The dipole moment μ_z of HCPH⁺ from energy bounds alone

HCPH⁺ is linear, in the order H–C–P–H′ along z. It has C–H = 1.09 Å, C–P = 1.52 Å and P–H′ = 1.41 Å. Ĥ is the Coulomb Hamiltonian of 8 electrons (14 more are frozen) in 9 orbitals: 6σ² 7σ² 2π⁴ of Hartree–Fock (RHF) in cc-pVDZ, and the 5 virtual combinations closest to the STO-3G space. Its rounded integrals define a finite-basis problem, not the continuum one. Energies are in mEh, with totals counted from E(RHF) = −379.325 Eh. The Fock levels are 6σ −1031 (35% on P), 7σ −915 (38% on C), 2π −662 (55% on P), 8σ −101 (42% on H′), 3π −72 (54% on C), 9σ 294 (45% on H) and 10σ 652 (43% on P). Percentages are uncertified weights of orbitals on atoms and, below, of vectors in excitations i → a of the RHF determinant (only the largest are listed).

ψ is the lowest of 1436 ¹A₁ states (in C₂v), and A is the dipole moment μ_z, Σqz over all charges q, about the centre of nuclear charge (in D). Operators are projected on these states. Enclose ⟨A⟩ in ψ from the concavity of the lowest energy of Ĥ + λA, using a sharp floor under the second level and these trial states, found anew at each λ in fixed orbitals: configuration interaction truncated by excitation rank. Bounds are rounded outwards. Widths are taken from the printed bounds; other table entries, intermediate steps and diagnostics use unrounded values.

As exceptions, the worked example's bounds on ⟨A⟩, its δ, each λ* and ratios quoted in the text come from the printed numbers. The Ritz bound U is rounded up, and Temple's L down.

Shell by shell, RHF gives −7.563 (frozen electrons) + 2×0.225 (6σ) + 2×1.708 (7σ) + 4×1.325 (2π) ≈ 1.60. A's spectrum lies between A₋ = −41.9 and A₊ = 46.6. With ψ as a trial state, the lowest ¹A₁ level of Ĥ + λ(A − 1.6) obeys E₀(λ) ≤ E₀(0) + λ(⟨A⟩ − 1.6). So ⟨A⟩ is enclosed by a Ritz bound U ≥ E₀(0) and Temple's L = E − σ²/(β − E) ≤ E₀(±λ), where E and σ are a trial state's mean energy and spread. β is the second level (at λ = 0, 95% 2π → 3π) rounded down, and is proved by an untimed Cholesky factorization after lifting the lowest state. λ is in mEh per D.

CISDT (298 functions) has U = −107.9. At λ = 20, L = −143.02 − 117.34²/(130 + 143.02) ≈ −193.5, so ⟨A⟩ ≥ 1.6 + (−193.5 + 107.9)/20 ≈ −2.7. At λ = −20, L = −146.06 − 132.81²/(146 + 146.06) ≈ −206.5, so ⟨A⟩ ≤ 1.6 + (−107.9 + 206.5)/20 ≈ 6.6.
λ | E | σ | β | L | ⟨A⟩
−100 | −963.2 | 207 | −670 | −1109.4 | ≤ 11.7
−50 | −331.5 | 125 | −30 | −383.0 | ≤ 7.2
−20 | −146.1 | 133 | 146 | −206.5 | ≤ 6.6
−10 | −117.9 | 138 | 169 | −184.1 | ≤ 9.3
−5 | −110.6 | 138 | 174 | −177.6 | ≤ 15.6
0 | −108.0 | 136 | 174 | −174.0 | –
5 | −109.9 | 133 | 170 | −173.2 | ≥ −11.5
10 | −116.5 | 128 | 161 | −175.8 | ≥ −5.2
20 | −143.0 | 117 | 130 | −193.5 | ≥ −2.7
50 | −328.0 | 119 | −93 | −388.6 | ≥ −4.1
100 | −1034.3 | 206 | −886 | −1321.3 | ≥ −10.6

Summed over excited states, the uncertified curvature −E₀″(0) is χ = 2×1.11²/440 (35% 2π → 3π) + 2×5.72²/557 (36% 2π → 3π) + 2×3.56²/628 (50% 6σ → 8σ) + 2×1.34²/848 (49% 7σ → 9σ) + … ≈ 0.174. If the uncertainty δ = U − L(0) = 66.1 and χ stayed constant, ±λ would give a width of 2δ/λ + χλ, which is least, 9.6, at λ* = √(132.2/0.174) ≈ 28. Of the actual 9.3, rounding aside, about 53% comes from the errors of L, 38% from curvature and the rest from the error of U.

For each trial space, trying round λ in a range set by λ*, the excitation gap and A's spread, and with the width in units of 0.122, the distance from RHF's 1.604 to the uncertified true 1.726:
trial | dimension | ms each | δ | λ* | best λ tried | lower | upper | width
RHF | 1 | <0.1 | 910 | 100 | ±20 | A₋ | A₊ | 730
CISD | 78 | 0.7 | 76 | 30 | ±20 | −7 | 9 | 130
CISDT | 298 | 6 | 66 | 28 | ±20 | −2.7 | 6.6 | 76
CISDTQ | 751 | 76 | 4.3 | 7.0 | ±5 | 0.2 | 3.0 | 23
CISDTQ5 | 1163 | 190 | 2.2 | 5.0 | ±5 | 0.8 | 2.7 | 16
CISDTQ56 | 1380 | 310 | 0.068 | 0.88 | ±1 | 1.56 | 1.88 | 2.6

From CISDT to CISDTQ56, δ shrinks 970-fold and the width 29-fold. Every interval contains the RHF value, 1.604, so the direction of the correlation shift is not decided. ⟨A⟩ is positive, as CISDTQ is the first to prove. Of the uncertified shift, 0.122, changes of occupation (chiefly 6σ −0.023, 7σ −0.032, 2π −0.147, 8σ +0.031 and 3π +0.146) supply −0.021. The other 0.143 is off-diagonal, A_pq times the density matrix, with its largest terms from 7σ–8σ (2×3.36×(−0.0272) ≈ −0.18), 2π–3π (4×3.48×0.0131 ≈ 0.18) and 6σ–8σ (2×1.03×0.0269 ≈ 0.055).

Varying C–P, with new orbitals but λ kept near its best value above, CISDTQ56 gives:
C–P | RHF value | β − U | δ | λ | lower | upper
1.30 Å | 2.21 | 376 | 0.017 | ±0.5 | 2.13 | 2.27
1.52 Å | 1.6 | 291 | 0.068 | ±1 | 1.56 | 1.88
1.80 Å | 0.74 | 212 | 0.34 | ±2 | 0.65 | 1.43
2.10 Å | −0.22 | 151 | 1.2 | ±2 | −0.6 | 1.2
2.40 Å | −1.34 | 38 | 9.0 | ±5 | −2.9 | 2.5

So ⟨A⟩ falls at each step up to 1.80 Å.